Bazley's bounds for two anyons with statistics parameter 1/4 in a trap, with dipolar repulsion

Two anyons in a plane gain the phase exp(iπα), α = 1/4, on exchange, and their wavefunction vanishes at contact. They have H = ½(p₁² + p₂² + r₁² + r₂²) + V in oscillator units, with V = 3/r³ at distance r. E is the lowest level with relative angular momentum −2 + α and an unexcited centre of mass.

Bounds are rounded outwards (lower ones down, upper ones up). Gaps and other percentages come from the printed numbers.

Write the state as f(r) times the free r^(7/4) exp(−r²/4). On f, H = 15/4 + K + V, and means ⟨…⟩ have the weight r^(9/2) exp(−r²/2). Here Krᵏ = k rᵏ − k(k + 7/2) rᵏ⁻², so Kr² = −11 + 2r². ⟨Krᵏ⟩ = 0 and ⟨r⟩ = μ = √2 Γ(13/4)/Γ(11/4) ≈ 2.241535 give ⟨r⁻³⟩ = (4/45)μ, ⟨r⁻¹⟩ = (2/9)μ, ⟨r²⟩ = 11/2, ⟨r³⟩ = (13/2)μ, ⟨r⁴⟩ = 165/4, ⟨r⁵⟩ = (221/4)μ and ⟨r⁷⟩ = (4641/8)μ.

K has eigenfunctions f₀ = 1 and f₁ = 1 − (2/11)r², at 0 and 2, and ⟨f₁²⟩ = ⟨1 − (4/11)r² + (4/121)r⁴⟩ = 1 − 2 + 15/11 = 4/11. If P projects on the first n, Schwarz's inequality gives Bazley's V ≥ P(PV⁻¹P)⁻¹P. K plus this smaller operator is an n × n matrix with all other levels untouched, so its levels are lower bounds. V⁻¹ = r³/3 needs
⟨f₀|r³|f₀⟩ = ⟨r³⟩ = (13/2)μ
⟨f₀|r³|f₁⟩ = ⟨r³ − (2/11)r⁵⟩ = (13/2)μ − (221/22)μ = −(39/11)μ
⟨f₁|r³|f₁⟩ = ⟨r³ − (4/11)r⁵ + (4/121)r⁷⟩ = (13/2)μ − (221/11)μ + (4641/242)μ = (676/121)μ.
Normalized, V⁻¹ ≈ [[4.857, −4.393], [−4.393, 11.48]], which is inverted before rounding.
n = 1 gives the level 3/((13/2)μ) ≈ 0.206 < 2, so E − 15/4 ≥ 0.205.
For n = 2, inverting and adding K gives [[0.315, 0.121], [0.121, 2.133]], with lowest eigenvalue 1.224 − √(0.909² + 0.121²) ≈ 0.307 < 4, so E − 15/4 ≥ 0.306.

From above, ⟨1/r³ − (2/11)/r⟩ = (4/45)μ − (4/99)μ = (8/165)μ and ⟨1/r³ − (4/11)/r + (4/121)r⟩ = (4/45)μ − (8/99)μ + (4/121)μ = (224/5445)μ give the Ritz matrix [[0.598, 0.541], [0.541, 2.761]], with lowest eigenvalue 1.6795 − √(1.0815² + 0.541²) ≈ 0.470. Here are the bounds on E − 15/4, with gaps relative to V's shift of this level, about 0.426.
n | lower | upper | gap
1 | 0.205 | 0.598 | 92%
2 | 0.306 | 0.471 | 39%
4 | 0.381 | 0.439 | 14%
8 | 0.414 | 0.429 | 3.5%
16 | 0.4243 | 0.4268 | 0.59%
32 | 0.42613 | 0.42641 | 0.066%
The last step divides the gap by 0.59/0.066 ≈ 8.9, and 87% of the rest is the lower bound's, measured from the middle of the final enclosure. Inner projections and Rayleigh–Ritz on 24 powers of r, odd ones included (0.24 s), give 0.426373616 ≤ E − 15/4 ≤ 0.426373631. Altogether 4.176373616 ≤ E ≤ 4.176373631.